The head of the 1 ← 0 band of ²⁶Mg²⁹Si⁻

For the ⁴Σ⁻ state of ²⁶Mg²⁹Si⁻, with electron spin ignored, let ρ = r/(2.705 Å) > 0 be the scaled bond length and z = 1 − 1/ρ. At rotational quantum number J, in cm⁻¹,

H_J = 0.1682(−d²/dρ² + J(J + 1)/ρ²) + V, V = 81400z² − 143000z³ − 22000z⁴ + 76000z⁵ + 1100000z⁶.

The constant B = 0.1682 belongs to the reduced mass 13.699 u. V was fitted to CCSD(T)/def2-TZVPPD energies from 2.36 to 3.38 Å (rms error 1 cm⁻¹ about its unrounded minimum) and made to keep a single well outside that range; the rounded numbers define H_J.

Its eigenvalues are E(v, J), v = 0, 1, …. The R branch has lines R(J) = E(1, J + 1) − E(0, J). Find a J at which they stop rising and turn back, and prove it. All claims are about this model, not about experiment.

Bounds, including derived ones, are rounded outwards (lower ones down, upper ones up). Widths come from the rounded bounds, not all of which are printed.

An uncertified grid solution has rotational constants B₀ = 0.167196 and B₁ = 0.165178. With m = J + 1 the lines are then near 229.18 + 0.332374m − 0.002018m², highest at J ≈ 81.4. The centrifugal term −4Dm³, with D = 0.1682²/81400 = 3.48×10⁻⁷, moves this to 75.3, and the grid's own lines peak at J = 73. A proof needs opposite signs for

R(73) − R(72) = E(1, 74) − E(1, 73) − E(0, 73) + E(0, 72),
R(74) − R(73) = E(1, 75) − E(1, 74) − E(0, 74) + E(0, 73).

Upper bounds alone decide neither. Sharp lower bounds up to v = 1 need a rough one on v = 2. Sturm's theorem gives V ≥ 45600(z + 0.006)² − 4 on z < 1. This Kratzer potential has the exact levels 45600·1.006²·(1 − g/n²) − 4, with g = 45600/0.1682 = 271105.826 and n = v + ½ + √(g + (J + ½)²). Hence E(2, 72) ≥ 1301.2 (n = 528.201509), E(2, 73) ≥ 1324.8 (n = 528.340353), E(2, 74) ≥ 1348.6 (n = 528.481061) and E(2, 75) ≥ 1372.8 (n = 528.623632).

At J = 74, the 2 functions ρ^(669.5 + k) exp(−657ρ), k = 0, 1, have Ritz values θ = 1033.53, 1251.54, rounded up. The residuals (H − θᵢ)φᵢ of the Ritz vectors have the Gram matrix

G ≈ [49.23, −23.08; −23.08, 183.6].

The distances to 1348.6 are d = 315.1, 97.07. Lehmann's lower bounds are the eigenvalues of the matrix form of Temple's formula,

θᵢδᵢⱼ − Gᵢⱼ/√(dᵢdⱼ) ≈ [1033.37, 0.13; 0.13, 1249.64],

namely E(0, 74) ≥ 1033.36 and E(1, 74) ≥ 1249.64.

The table's first two rows take their upper bounds from ρ^669.5 to ρ^670.5, times exp(−657ρ), and each later row adds one power at either end. Widths of enclosures are relative to 2B = 0.3364, the spacing of lines near the band's origin. Bounds that are not printed are kept to 7 decimals. Lehmann's times leave out optimizing the Kratzer potential and the exponents.

lower bounds | width of E(0, 74) | width of E(1, 74) | R(73) − R(72) | R(74) − R(73) | time
Kratzer | 7680% | 21700% | [−99, 99] | [−99, 99] | 300 ms
Lehmann, 2 functions | 51% | 565% | [−2.1, 2.1] | [−2.1, 2.1] | 20 ms
Lehmann, 4 functions | 0.86% | 542% | [−1.9, 1.9] | [−1.9, 1.9] | 20 ms
Lehmann, 6 functions | 0.093% | 1.9% | [−0.004, 0.011] | [−0.009, 0.005] | 20 ms
Lehmann, 8 functions | 0.00033% | 0.070% | [0.00303, 0.00347] | [−0.00211, −0.00158] | 30 ms
Lehmann, 10 functions | 3.0×10⁻⁵% | 0.0045% | [0.003248, 0.003279] | [−0.001837, −0.001804] | 40 ms
Lehmann, 12 functions | 3.0×10⁻⁵% | 5.9×10⁻⁵% | [0.0032635, 0.0032640] | [−0.0018206, −0.0018200] | 40 ms

Both signs are first decided with 8 functions. The last row gives

J | E(0, J) | E(1, J + 1) | R(J)
72 | [985.4201256, 985.4201257] | [1227.3944220, 1227.3944221] | [241.9742963, 241.9742965]
73 | [1009.2784730, 1009.2784731] | [1251.2560331, 1251.2560333] | [241.9775600, 241.9775603]
74 | [1033.4479712, 1033.4479713] | [1275.4237110, 1275.4237112] | [241.9757397, 241.9757400]

So the R branch of ²⁶Mg²⁹Si⁻ turns back at J = 73, about 12.8 cm⁻¹ above the band's origin. The rigid estimate 81.4 is 8 lines too late, and the corrected one, 75.3, is 2 lines too late.

Gaps and ratios use the printed bounds unless stated. Intermediate decimals and uncertified values are each rounded from full precision, but the formula for the lines and both estimates of J use the printed constants.